Bottom of the lowest band, from local energies, in a hexagonal lattice with space group P622

A particle in the infinite continuum has H = −∇² + V, where

V = −3 C₁ + C₂
C₁ = cos z
C₂ = [cos(3x − 2y) − cos(3x − y) − cos(2x − 3y) + cos(2x + y) + cos(x − 3y) − cos(x + 2y)] sin z

The coordinates are the phases bᵢ·r of the cell's reciprocal basis, so ∇² = ∂x² + ∂x∂y + ∂y² + 1.5∂z², with energies in units of ħ²b₁²/2m. Reciprocal vectors G = (h, j, l) have integer entries, and |G|² = h² + hj + j² + 1.5l². Bound the least energy E₀, which is measured from V's mean.

Bounds are rounded outwards (lower ones down, upper ones up). Percentages come from the printed numbers.

Term by term V ≥ −(3×1 + 1×6) = −9, and subdividing the cell proves V ≥ v = −4.9. To improve on E₀ ≥ −4.9, write H = (∇ + ∇S)†·(∇ + ∇S) + ε, with S real and periodic. Here ε = V + ∇²S − |∇S|² is the local energy of exp(−S). The first term is nonnegative and annihilates exp(−S), so min ε ≤ E₀ ≤ max ε (Barta).

Build S from C₁ and C₂. Each symmetrized wave C below has −∇²C = tC, so its coefficient in ∇Cᵢ·∇Cⱼ is that in CᵢCⱼ times (tᵢ + tⱼ − t)/2.

wave | t | size at most
C₁ | 1.5 | 1
C₂ | 8.5 | 6
C₃ = cos x + cos y + cos(x − y) | 1 | 3
C₄ = cos(2x − y) + cos(x − 2y) + cos(x + y) | 3 | 3
C₅ = cos 2z | 6 | 1
C₆ = cos(3x − 2y) + cos(3x − y) + cos(2x − 3y) + cos(2x + y) + cos(x − 3y) + cos(x + 2y) | 7 | 6
C₇ = [cos x + cos y + cos(x − y)] cos 2z | 7 | 3
C₈ = [cos(2x − y) + cos(x − 2y) + cos(x + y)] cos 2z | 9 | 3
C₉ = cos(4x − 2y) + cos(2x − 4y) + cos(2x + 2y) | 12 | 3
C₁₀ = [cos(3x − 2y) + cos(3x − y) + cos(2x − 3y) + cos(2x + y) + cos(x − 3y) + cos(x + 2y)] cos 2z | 13 | 6
C₁₁ = [cos(3x − 2y) − cos(3x − y) − cos(2x − 3y) + cos(2x + y) + cos(x − 3y) − cos(x + 2y)] sin 2z | 13 | 6
C₁₂ = cos 4x + cos 4y + cos(4x − 4y) | 16 | 3
C₁₃ = [cos(4x − 2y) + cos(2x − 4y) + cos(2x + 2y)] cos 2z | 18 | 3
C₁₄ = cos(5x − 4y) + cos(5x − y) + cos(4x − 5y) + cos(4x + y) + cos(x − 5y) + cos(x + 4y) | 21 | 6
C₁₅ = [cos 4x + cos 4y + cos(4x − 4y)] cos 2z | 22 | 3
C₁₆ = cos 5x + cos 5y + cos(5x − 5y) | 25 | 3
C₁₇ = cos(6x − 3y) + cos(3x − 6y) + cos(3x + 3y) | 27 | 3
C₁₈ = [cos(5x − 4y) + cos(5x − y) + cos(4x − 5y) + cos(4x + y) + cos(x − 5y) + cos(x + 4y)] cos 2z | 27 | 6
C₁₉ = cos(6x − 4y) + cos(6x − 2y) + cos(4x − 6y) + cos(4x + 2y) + cos(2x − 6y) + cos(2x + 4y) | 28 | 6
C₂₀ = [cos 5x + cos 5y + cos(5x − 5y)] cos 2z | 31 | 3
C₂₁ = [cos(6x − 3y) + cos(3x − 6y) + cos(3x + 3y)] cos 2z | 33 | 3
C₂₂ = [cos(6x − 4y) + cos(6x − 2y) + cos(4x − 6y) + cos(4x + 2y) + cos(2x − 6y) + cos(2x + 4y)] cos 2z | 34 | 6

C₁² = 1/2 + (1/2) C₅, so |∇C₁|² = 3/4 − (3/4) C₅
C₁C₂ = (1/2) C₁₁, so ∇C₁·∇C₂ = −(3/4) C₁₁
C₂² = 3/2 − (1/2) C₃ − (1/2) C₄ − (3/2) C₅ + (1/2) C₆ + (1/2) C₇ + (1/2) C₈ − (1/2) C₉ − (1/2) C₁₀ − (1/2) C₁₂ + (1/2) C₁₃ + (1/2) C₁₄ + (1/2) C₁₅ − (1/2) C₁₆ − (1/2) C₁₇ − (1/2) C₁₈ + (1/4) C₁₉ + (1/2) C₂₀ + (1/2) C₂₁ − (1/4) C₂₂, so |∇C₂|² = 51/4 − 4 C₃ − (7/2) C₄ − (33/4) C₅ + (5/2) C₆ + (5/2) C₇ + 2 C₈ − (5/4) C₉ − C₁₀ − (1/4) C₁₂ − (1/4) C₁₃ − C₁₄ − (5/4) C₁₅ + 2 C₁₆ + (5/2) C₁₇ + (5/2) C₁₈ − (11/8) C₁₉ − (7/2) C₂₀ − 4 C₂₁ + (17/8) C₂₂

For S = s₁C₁ + s₂C₂, ε has mean −0.75 s₁² − 12.75 s₂², and its terms include C₁ times −3 − 1.5 s₁ and C₂ times 1 − 8.5 s₂.

The coefficients −2 and 2/17 would make ∇²S cancel V. Tuned for a term-by-term estimate, S = −0.15 C₁ + 0.11 C₂ gives
ε = −0.17115 − 2.775 C₁ + 0.065 C₂ + 0.0484 C₃ + 0.04235 C₄ + 0.1167 C₅ − 0.03025 C₆ − 0.03025 C₇ − 0.0242 C₈ + 0.015125 C₉ + 0.0121 C₁₀ − 0.02475 C₁₁ + 0.003025 C₁₂ + 0.003025 C₁₃ + 0.0121 C₁₄ + 0.015125 C₁₅ − 0.0242 C₁₆ − 0.03025 C₁₇ − 0.03025 C₁₈ + 0.0166375 C₁₉ + 0.04235 C₂₀ + 0.0484 C₂₁ − 0.0257125 C₂₂.
The waves add up to at most 5.173 in size, so E₀ ≥ −5.35, which is no better than v.

Tuned for the true minimum, S = −0.73 C₁ + 0.094 C₂ gives
ε = −0.512334 − 1.905 C₁ + 0.201 C₂ + 0.035344 C₃ + 0.030926 C₄ + 0.472572 C₅ − 0.02209 C₆ − 0.02209 C₇ − 0.017672 C₈ + 0.011045 C₉ + 0.008836 C₁₀ − 0.10293 C₁₁ + 0.002209 C₁₂ + 0.002209 C₁₃ + 0.008836 C₁₄ + 0.011045 C₁₅ − 0.017672 C₁₆ − 0.02209 C₁₇ − 0.02209 C₁₈ + 0.0121495 C₁₉ + 0.030926 C₂₀ + 0.035344 C₂₁ − 0.0187765 C₂₂.
Subdivision proves −2.11 ≤ ε ≤ 2.1 everywhere.

Since min ε is concave in S, it can be maximized numerically, and then proved by subdivision. The listed waves join S in order of their terms' sizes in the last ε above. The shortfall is measured from the upper end of −1.7142 ≤ E₀ ≤ −1.7141, which Ritz's method and a Schur complement give in 465 fully symmetric functions (the ground state is positive, so it has that symmetry).

waves in S | rounded coefficients of C₁, C₂ | E₀ ≥ | relative shortfall | time
C₁ and C₂ | −0.73, 0.094 | −2.107 | 23% | 1.1 s
+ C₅, C₁₁ | −0.98, 0.096 | −2.029 | 18% | 1.5 s
+ C₆, C₁₈, C₂₂ | −1.0, 0.10 | −1.924 | 12% | 0.96 s
+ C₃, C₄, C₁₉, C₂₀, C₂₁ | −1.0, 0.10 | −1.884 | 9.9% | 1.0 s
+ C₇, C₈, C₉, C₁₀, C₁₂, C₁₃, C₁₄, C₁₅, C₁₆, C₁₇ | −1.1, 0.11 | −1.782 | 4.0% | 1.4 s

Add one wave to C₁ and C₂ and optimize again, for six of the 20 others. C₃ with a rounded coefficient of 0.060 gives E₀ ≥ −2.091 (removing 4.1% of the shortfall), C₅ with 0.044 gives −2.035 (18%) and C₆ with −0.0068 gives −2.083 (6.1%). C₁₁, C₁₈ and C₂₂ each remove little or nothing.

Second-order perturbation theory gives −3²×(1/2)/1.5 − 1²×(3/2)/8.5 ≈ −3.176, which is provably too low, by about 85% of |E₀|.